Casimir inequalities for a spin-½ Heisenberg strip with five sites and one pentagon per cell

Each cell n ∈ ℤ has spins aₙ, bₙ, cₙ, dₙ and fₙ of length ½ (ħ = 1), and

H = Σₙ [aₙ·bₙ + dₙ·fₙ + aₙ·cₙ + cₙ·dₙ + bₙ·fₙ + fₙ·bₙ₊₁].

Bound the ground-state energy per cell, e, in exact rationals by adding angular momenta.

Bounds and percentage ranges are rounded outwards (lower ends down, upper ends up), but a fraction's decimal after ≈ is rounded to the nearest. The gap and percentages come from the printed bounds.

Averaged over n, let x = ⟨aₙ·bₙ + dₙ·fₙ⟩/2, y = ⟨aₙ·cₙ + cₙ·dₙ⟩/2, z = ⟨bₙ·fₙ⟩ and u = ⟨fₙ·bₙ₊₁⟩, so that e = 2x + 2y + z + u. A block here is two groups of spins, with one coupling inside each and one between them. The pairs in a group of total length A add up to [A(A + 1) − Σs(s + 1)]/2, and groups of lengths A ≥ B have a scalar product in [−B(A + 1), AB]. A block's lowest level, averaged over its images under the lattice's symmetries, is a linear inequality on the means, and a linear program combines these.

Single bonds give x ≥ −3/4, y ≥ −3/4, z ≥ −3/4 and u ≥ −3/4, so e ≥ −3/2 − 3/2 − 3/4 − 3/4 = −9/2 = −4.5.

Blocks of three spins:
- f₁·(b₁ + d₁) ≥ −½×(1 + 1), so x + z ≥ −1 (the last optimum had −3/2).
- b₂·(f₁ + a₂) ≥ −½×(1 + 1), so x + u ≥ −1 (was −3/2).
- c₁·(a₁ + d₁) ≥ −½×(1 + 1), so y ≥ −1/2 (was −3/4).
Then e = (x + z) + (x + u) + 2y ≥ −1 − 1 − 1 = −3. An optimal point is x = −1/2, y = −1/2, z = −1/2, u = −1/2.

Blocks of up to four spins:
- a₁·(b₁ + c₁) ≥ −½×(1 + 1), so x + y ≥ −1.
- f₁·(b₁ + d₁ + b₂) ≥ −½×(3/2 + 1), so x + z + u ≥ −5/4 (was −3/2).
Then e = (x + y) + (x + z + u) + y ≥ −1 − 5/4 − 1/2 = −11/4 = −2.75. An optimal point is x = −1/2, y = −1/2, z = −1/4, u = −1/2. Such blocks of five or six gain nothing in x, y, z and u alone.

Bring in the uncoupled p = ⟨bₙ·cₙ + cₙ·fₙ⟩/2, which must cancel in the end:
- (a₁ + b₁ + c₁)² ≥ 3/4 (spin ½ or more) puts its three pairs' sum at or above (3/4 − 3×3/4)/2, so x + y + p ≥ −3/4.
- With b₁ + f₁ of length 0 or 1, −2 c₁·(b₁ + f₁) + b₁·f₁ is at least 0 − 3/4 = −3/4 or −1 + 1/4 = −3/4, so z − 4p ≥ −3/4.
Then e = (x + y + p) + (3/4)(x + z + u) + (1/4)(x + u) + y + (1/4)(z − 4p) ≥ −3/4 − 15/16 − 1/4 − 1/2 − 3/16 = −21/8 = −2.625. An optimal point is x = −3/8, y = −1/2, z = −1/4, u = −5/8, p = 1/8.

Bring in the uncoupled q = ⟨dₙ·bₙ₊₁ + fₙ·aₙ₊₁⟩/2, r = ⟨aₙ·fₙ + bₙ·dₙ⟩/2 and t = ⟨bₙ·bₙ₊₁ + fₙ·fₙ₊₁⟩/2, which must cancel in the end:
- With b₁ + d₁ + b₂ of length ½ or 3/2, 3 f₁·(b₁ + d₁ + b₂) + b₁·d₁ + b₁·b₂ + d₁·b₂ is at least −9/4 − 3/4 = −3 or −15/4 + 3/4 = −3, so 3x + 3z + 3u + q + r + t ≥ −3.
- With c₁ + d₁ of length 0 or 1, −2 b₁·(c₁ + d₁) + c₁·d₁ is at least 0 − 3/4 = −3/4 or −1 + 1/4 = −3/4, so y − 2p − 2r ≥ −3/4.
- With b₁ + d₁ of length 0 or 1, −2 b₂·(b₁ + d₁) + b₁·d₁ is at least 0 − 3/4 = −3/4 or −1 + 1/4 = −3/4, so −2q + r − 2t ≥ −3/4.
Then e = (x + y + p) + (2/7)(3x + 3z + 3u + q + r + t) + (1/7)(x + u) + (11/14)y + (3/14)(y − 2p − 2r) + (1/7)(z − 4p) + (1/7)(−2q + r − 2t) ≥ −3/4 − 6/7 − 1/7 − 11/28 − 9/56 − 3/28 − 3/28 = −141/56 ≈ −2.5179. An optimal point is x = −23/56, y = −1/2, z = −3/28, u = −33/56, p = 9/56, q = 1/4, r = −1/28, t = 3/28.

All two-group blocks of up to six among seven consecutive spins (ordered a₁, b₁, c₁, d₁, f₁, a₂, …), with 19 unknowns, give e ≥ −99/40 = −2.475 from 10 inequalities, a separate certificate that is not printed. The uncoupled p, q, r and t were picked with hindsight, by trying subsets of the means in this program's certificate.

From above, take products of blocks in which two groups at full length are coupled to their least total spin. The projection theorem gives the moments, and a bond between blocks has their product. Periods of 1 and 2 cells were searched.
- Single spins, repeated every cell: point a₁, d₁, f₁ up and b₁, c₁ down. Then x = (−1/4 + 1/4)/2 = 0, y = −1/4, z = −1/4 and u = −1/4, so e ≤ −1.
- Pairs, repeated every two cells: couple a₁ with b₁ to a singlet, so that ⟨a₁·b₁⟩ = −3/4; likewise c₁ with d₁; likewise f₁ with b₂; likewise a₂ with c₂; likewise d₂ with f₂. Then x = (−2×3/4 + 2×0)/4 = −3/8, y = (−2×3/4 + 2×0)/4 = −3/8, z = 0 and u = (−3/4 + 0)/2 = −3/8, so e ≤ −15/8 = −1.875.
- Up to five spins: nothing lower was found.

Numerically, locally translation-invariant density matrices on 11 spins certify e ≥ −2.229 (1 s for the best cluster tried), and a matrix-product state of bond dimension 32 certifies e ≤ −2.205 (2 s). The gap between the rational bounds −99/40 (from all two-group blocks) and −15/8 is 0.600, about 27% of |e| ≈ 2.205. By the numerical bounds, the rational lower bound's own error is 41 to 45% of that gap.

The matrix-product state has x = −0.379, y = −0.425, z = −0.129, u = −0.469, p = 0.118, q = 0.165, r = −0.023 and t = 0.067 (uncertified). Its excess over −141/56 is the sum of each inequality's slack times its multiplier:

inequality | slack | multiplier | product
x + y + p ≥ −3/4 | 0.064 | 1 | 0.064
3x + 3z + 3u + q + r + t ≥ −3 | 0.278 | 2/7 | 0.079
x + u ≥ −1 | 0.152 | 1/7 | 0.022
y ≥ −1/2 | 0.075 | 11/14 | 0.059
y − 2p − 2r ≥ −3/4 | 0.135 | 3/14 | 0.029
z − 4p ≥ −3/4 | 0.149 | 1/7 | 0.021
−2q + r − 2t ≥ −3/4 | 0.263 | 1/7 | 0.038

These products, from the rounded means, add up to 0.312.

With coupling J on the u bonds, e = 2x + 2y + z + Ju. Leaving out the uncoupled pairs, the inequalities above give:

J | optimal x, y, z, u | e ≥
0 to 1 | −1/2, −1/2, −1/2, −1/4 | −5/2 − (1/4)J
1 to 2 | −1/2, −1/2, −1/4, −1/2 | −9/4 − (1/2)J
2 to 4 | −1/4, −1/2, −1/4, −3/4 | −7/4 − (3/4)J